How low can the lattice energy of rigid-ion CaMoS₄ be, over all crystal structures?

Ions are modelled as classical hard spheres with central point charges: Ca²⁺ of radius 1 Å, Mo⁶⁺ of radius 0.45 Å and S²⁻ of radius 1.85 Å. Two ions that don't overlap have the energy Z_i Z_j/r, with r in Å, so the unit is e²/(4πε₀ Å), about 14.4 eV. The radii only define a model, which needn't reproduce a real compound. Bound E₀, the infimum of the Ewald energy per formula unit over all periodic arrangements with the composition CaMoS₄, at any density and with any cell.

Bounds are rounded outwards (lower ones down, upper ones up), and the separate crystals' energies up. Gaps come from the printed bounds, as does the final percentage saved, which is rounded up.

Onsager spreads each charge over its ion's surface. By Newton's theorem no pair energy changes, and the total with the self-energies Z²/(2R) is a nonnegative field energy. So E₀ ≥ −(4/1 + 36/0.45 + 16/1.85)/2 ≈ −(4 + 80 + 8.6486)/2 ≥ −46.4. Shells of like sign may overlap, since that only lowers their repulsion. So the cations' shells can grow by δ if the anions' shrink by δ. The best δ solves 4/(1 + δ)² + 36/(0.45 + δ)² = 16/(1.85 − δ)², and δ = 0.95 gives E₀ ≥ −(4/1.95 + 36/1.4 + 16/0.9)/2 ≈ −(2.0513 + 25.7143 + 17.7778)/2 ≥ −22.78.

The contact distances are Ca–Ca 2, Ca–Mo 1.45, Ca–S 2.85, Mo–Mo 0.9, Mo–S 2.3, S–S 3.7, and the radius ratios are 0.54 and 0.24. Each structure type (or its antitype) below has its free parameters tuned within a range and is shrunk until ions touch. Only the nearest shells are listed.
type | S around Ca | S around Mo | touching, to 0.5% | volume (Å³) | E, at most
zircon (c/a = 0.91) | 4 at 2.86, 4 at 3.55 | 4 at 2.30, 4 at 4.34 | Ca–S, Mo–S, S–S | 184 | −16.29
TlAlF₄ (c/a = 1.72) | 8 at 4.16, 8 at 5.21 | 6 at 2.61–2.62, 16 at 5.85–5.86 | S–S | 247 | −15.44
The first is I4₁/amd (origin choice 1) with a = 9.313 and c/a = 0.91, Ca at (0, 0, 0), Mo at (0, 0, 1/2), S at (0, 0.207, 0.352). Separate crystals, CaS (rock salt type, −2.452) + MoS₃ (ReO₃ type, −13.689), give −16.14.
The zircon type lies 6.49 above the better smearing bound. No shells overlap in it, so all of that is field energy.

More generally, replace each pair energy by a smooth h_ij(r) that is no larger beyond contact. If the matrix of Fourier transforms ĥ_ij(k) is positive semidefinite, the sum of h over all pairs and self-pairs is a sum of squares over k, so E₀ ≥ −[h_CaCa(0) + h_MoMo(0) + 4h_SS(0)]/2. A semidefinite program takes h_ij as a Gaussian-smoothed pair energy plus a polynomial in r² times a Gaussian, and interval arithmetic verifies it. Its dual is the relaxed optimum, a set of neighbour shells (uncertified, and counted only above 0.02 neighbours) that no crystal need have. Gaps are relative to the best lattice energy found.
method | S touching Ca | S touching Mo | h_CaCa(0), h_MoMo(0), h_SS(0) | lower bound | gap | seconds (per Gaussian width)
ionic radii | – | – | 4.000, 80.000, 2.162 | −46.4 | 185% | –
shifted radii | – | – | 2.051, 25.714, 4.444 | −22.78 | 40% | –
degree 3 | 2.08 | 6.69 | 1.547, 17.664, 4.418 | −18.45 | 13% | 1.7
degree 7 | 2.02 | 6.17 | 1.563, 17.844, 4.134 | −17.98 | 10% | 3.7
degree 15 | 2.01 | 6.12 | 1.563, 17.859, 4.115 | −17.95 | 10% | 5.9
degree 23 | 2.02 | 6.12 | 1.563, 17.862, 4.113 | −17.94 | 10% | 8.8
So −17.94 ≤ E₀ ≤ −16.29.

nearest shells | relaxed optimum | zircon type
Ca around Ca | 4.79 at 7.02, 7.72 at 9.09 | 4 at 5.12, 12 at 7.83–7.88
Mo around Ca | 2.01 at 5.17, 0.98 at 6.44 | 2 at 4.24, 4 at 5.12
S around Ca | 2.02 at 2.85, 8.06 at 5.63 | 4 at 2.86, 4 at 3.55
Mo around Mo | 6.1 at 4.66, 8.58 at 5.85 | 4 at 5.12, 12 at 7.83–7.88
S around Mo | 6.12 at 2.30, 29.8 at 5.09 | 4 at 2.30, 4 at 4.34
S around S | 12 at 3.70, 16 at 5.77 | 2 at 3.70, 1 at 3.86
Without the hard cores between like charges, the bound falls to −20.44, and the optimum has S–S pairs at 2.42.

So forming CaMoS₄ from the separate crystals above can save at most 12% of their lattice energy.